An SU(N) antiferromagnet on a graph of seven sites and eight bonds

Each site has one of N colours A, B, …, and Pᵢⱼ swaps two sites. Enclose the lowest eigenvalue E₀ of
  (a) H = P₁₂ + P₁₃ + 2P₂₄ + 4P₃₄ + 4P₃₅ + P₄₅ + 2P₄₆ + P₆₇, with N = 3
  (b) H = P₁₂ + 4P₁₃ + 3P₂₄ + 4P₃₄ + 4P₃₅ + P₄₅ + 3P₄₆ + 4P₆₇, with N = 3
  (c) H = 3P₁₂ + 3P₁₃ + P₂₄ + 2P₃₄ + P₃₅ + 3P₄₅ + 2P₄₆ + 3P₆₇, with N = 3
  (d) H = 4P₁₂ + P₁₃ + P₂₄ + P₃₄ + P₃₅ + P₄₅ + P₄₆ + 4P₆₇, with N = 3

Bounds are rounded outwards (lower ones down, upper ones up). Percentages come from the rounded numbers as printed.

(a) Each swap is ±1, so E₀ ≥ −16. A group of sites is classified by Young diagrams of at most N rows, written by their row lengths. The sum of the swaps of a new site with the group equals the content of the new box, its column minus its row (Jucys and Murphy). Too few colours forbid the lowest contents. The swaps of two new sites with a group add up to their two contents minus their own swap, which must be 1 if their boxes share a row and −1 if they share a column. Split H into the left sides of
  P₁₂ + P₁₃ + P₂₄ + P₃₄ ≥ −2: adding 1 and 4 to {2, 3} gives at least 1 − 2 − 1 from (1, 1), −1 + 0 − 1 from (2)
  P₂₄ + P₃₄ + P₄₆ ≥ −2: site 4's box has content at least 1 − N = −2
  P₃₄ + P₄₅ + P₄₆ ≥ −2: site 4's box has content at least −2
  P₃₄ + 4P₃₅ + P₆₇ ≥ −6
The shared terms add up: 1 + 1 + 1 + 1 = 4 for P₃₄; 1 + 1 = 2 for P₂₄, P₄₆. So E₀ ≥ −12.

For an upper bound, take the antisymmetric states of colours AB on sites 1 and 2; ABC on sites 3, 4 and 5; AC on sites 6 and 7. A swap is −1 within a group, and between groups its mean is the chance that the two colours agree. So ⟨H⟩ = −1 + 1/3 + 2·(1/3) + 4·(−1) + 4·(−1) − 1 + 2·(1/3) − 1 = −28/3 ≤ −9.3333.

Hence −12 ≤ E₀ ≤ −9.3333, a gap of 18% of the trial energy's depth below the spectrum's mean (at 16/3). Numerically (uncertified) E₀ ≈ −10.4252, so the lower bound has 59% of the slack.

(b) Each swap is ±1, so E₀ ≥ −24. Split H into the left sides of
  P₁₂ + P₁₃ + P₂₄ + P₃₄ ≥ −2: adding 1 and 4 to {2, 3} gives at least 1 − 2 − 1 from (1, 1), −1 + 0 − 1 from (2)
  3(P₁₃ + P₃₄ + P₃₅) ≥ −6: site 3's box has content at least −2
  P₂₄ + P₄₅ + P₄₆ ≥ −2: site 4's box has content at least −2
  P₂₄ + P₃₅ + 2P₄₆ + 4P₆₇ ≥ −8
Here 1 + 1 + 1 = 3 for P₂₄; 1 + 3 = 4 for P₃₅, P₁₃, P₃₄; 2 + 1 = 3 for P₄₆. So E₀ ≥ −18.

For an upper bound, take the antisymmetric states of colours ABC on sites 1, 3 and 5; AB on sites 2 and 4; AC on sites 6 and 7. So ⟨H⟩ = 1/3 + 4·(−1) + 3·(−1) + 4·(1/3) + 4·(−1) + 1/3 + 3·(1/4) + 4·(−1) = −49/4 = −12.25.

Hence −18 ≤ E₀ ≤ −12.25, a gap of 28% of the trial energy's depth below the spectrum's mean (at 8). Numerically E₀ ≈ −15.3593, so the upper bound has 54% of the slack.

(c) Each swap is ±1, so E₀ ≥ −18. Split H into the left sides of
  P₁₃ + P₃₄ + P₃₅ ≥ −2: site 3's box has content at least −2
  P₂₄ + P₄₅ + P₄₆ ≥ −2: site 4's box has content at least −2
  P₃₄ + P₄₅ + P₄₆ ≥ −2: site 4's box has content at least −2
  3P₁₂ + 2P₁₃ + P₄₅ + 3P₆₇ ≥ −9
Here 2 + 1 = 3 for P₁₃; 1 + 1 + 1 = 3 for P₄₅; 1 + 1 = 2 for P₃₄, P₄₆. So E₀ ≥ −15.

For an upper bound, take the antisymmetric states of colours ABC on sites 1, 2 and 3; AB on sites 4 and 5; BC on sites 6 and 7. So ⟨H⟩ = 3·(−1) + 3·(−1) + 1/3 + 2·(1/3) + 1/3 + 3·(−1) + 2·(1/4) + 3·(−1) = −61/6 ≤ −10.1666.

Hence −15 ≤ E₀ ≤ −10.1666, a gap of 30% of the trial energy's depth below the spectrum's mean (at 6). Numerically E₀ ≈ −12.0368, so the lower bound has 61% of the slack.

(d) Each swap is ±1, so E₀ ≥ −14. Split H into the left sides of
  P₁₃ + P₃₄ + P₃₅ ≥ −2: site 3's box has content at least −2
  P₂₄ + P₄₅ + P₄₆ ≥ −2: site 4's box has content at least −2
  4P₁₂ + 4P₆₇ ≥ −8
So E₀ ≥ −12.

For an upper bound, take the antisymmetric states of colours AB on sites 1 and 2; ABC on sites 3, 4 and 5; AB on sites 6 and 7. So ⟨H⟩ = 4·(−1) + 1/3 + 1/3 − 1 − 1 − 1 + 1/3 + 4·(−1) = −10.

Hence −12 ≤ E₀ ≤ −10, a gap of 14% of the trial energy's depth below the spectrum's mean (at 14/3). Numerically E₀ ≈ −10.4314, so the lower bound has 78% of the slack.